Entropy of multiple bonds with restricted valence on the square lattice

Each edge of the infinite square lattice has a bond order from 0 to 3, and the four orders at a vertex must sum to 1, 2, 3, 4 or 5. All such assignments have weight 1. Bound κ = lim Z^(1/N), where Z sums these weights on a rectangle of N vertices, with the outgoing edges free. The entropy per vertex is ln κ.

Bounds are rounded outwards (lower ones down, upper ones up). Gaps and percentages come from the printed numbers.

Let λₙ and μₙ be the growth factors of Z per row on an open strip and on a cylinder, with rows of n vertices. Building Z column by column instead uses a matrix S that is symmetric, because the weights are mirror symmetric. Rayleigh's principle for S, with half of a strip as trial vector, gives κ^(n−m) ≥ λₙ/λₘ for even m < n, and tr Sⁿ gives κⁿ ≤ μₙ for even n (Calkin–Wilf).

Each growth factor is the top eigenvalue of a transfer matrix T, in which a row stands for the n edges that lead to the next. Rows equivalent under spatial symmetry form one class. Entry (i, j) sums the weights of all rows of class j that can follow one of class i. Rows that are forbidden, or that nothing can follow, are left out.

With no vertices a row is one free edge, so λ₀ = 4.
Strip of 1, on 0, 1, 2, 3: T = [14 13 10 6; 13 10 6 3; 10 6 3 1; 6 3 1 0] maps (49, 39, 26, 14) to (1537, 1225, 816, 437), so 437/14 ≤ λ₁ ≤ 1225/39. Numerically, λ₁ ≈ 31.377.
Strip of 2, on 00, 01, 02, 03, 11, 12, 13, 22, 23, 33: T = [50 92 70 42 45 72 46 30 40 14; 46 80 57 33 36 53 32 20 25 8; 35 57 40 23 23 32 18 11 12 3; 21 33 23 14 12 15 8 4 3 0; 45 72 46 24 30 40 22 14 16 5; 36 53 32 15 20 25 12 8 8 2; 23 32 18 8 11 12 5 3 2 0; 30 40 22 8 14 16 6 5 4 1; 20 25 12 3 8 8 2 2 1 0; 14 16 6 0 5 4 0 1 0 0] maps (38, 31, 21, 12, 26, 19, 11, 14, 8, 5) to (10580, 8636, 5882, 3237, 7327, 5176, 2967, 3779, 2241, 1374), so 2967/11 ≤ λ₂ ≤ 7327/26. Numerically, λ₂ ≈ 277.49.
Cylinder of 2, joined both ways round, on 00, 01, 02, 03, 11, 12, 13, 22, 23, 33: T = [14 24 18 10 13 20 12 10 12 6; 12 22 15 8 10 16 9 6 9 3; 9 15 12 6 6 9 7 3 4 1; 5 8 6 6 3 4 3 1 1 0; 13 20 12 6 10 12 6 6 6 3; 10 16 9 4 6 9 4 3 4 1; 6 9 7 3 3 4 3 1 1 0; 10 12 6 2 6 6 2 3 2 1; 6 9 4 1 3 4 1 1 1 0; 6 6 2 0 3 2 0 1 0 0] maps (56, 46, 31, 16, 41, 30, 17, 24, 15, 11) to (4429, 3632, 2440, 1263, 3255, 2366, 1348, 1903, 1189, 881), so 2440/31 ≤ μ₂ ≤ 881/11. Numerically, μ₂ ≈ 79.035.

Each eigenvalue lies between a Rayleigh quotient and the largest ratio (Tv)ᵢ/vᵢ of a positive vector (Collatz–Wielandt), and what follows uses those enclosures unrounded, or the exact values. The table takes the best m, and gives the least gap so far in ln κ over the entropy, Δ ≈ 2.17 per vertex. The time at n = 5 includes finding μ₅.
n | m | κ ≥ | κ ≤ | gap/Δ | time
1 | 0 | 7.8442 | – | – | <0.01 s
2 | 0 | 8.3289 | 8.8902 | 3.0% | <0.01 s
3 | 2 | 8.7154 | – | 0.92% | <0.01 s
4 | 2 | 8.7236 | 8.7337 | 0.053% | <0.01 s
5 | 4 | 8.7297 | – | 0.021% | 0.02 s
6 | 4 | 8.72986 | 8.73011 | 0.0013% | 0.09 s
7 | 6 | 8.72996 | – | 0.00079% | 0.09 s
8 | 6 | 8.7299708 | 8.7299784 | 4.0×10⁻⁵% | 2 s
9 | 8 | 8.7299724 | – | 3.2×10⁻⁵% | 2 s

Parity matters here: λ₂/λ₁ = 8.844 exceeds κ and μ₃^(1/3) = 8.708 is below κ. In ln κ, the row n = 4 lies 0.034% of Δ below the best lower bound and 0.020% above the best upper one, whereas the naive λ₄^(1/4) = 12.05 lies 15% above the upper.

Altogether 8.7299724 ≤ κ ≤ 8.7299784, so 2.16676220 ≤ ln κ ≤ 2.16676290. Averaging each vertex weight independently, like Pauling, gives κ ≈ 16 × 105/256 = 6.5625, whose logarithm lies 13% of Δ below the lower bound.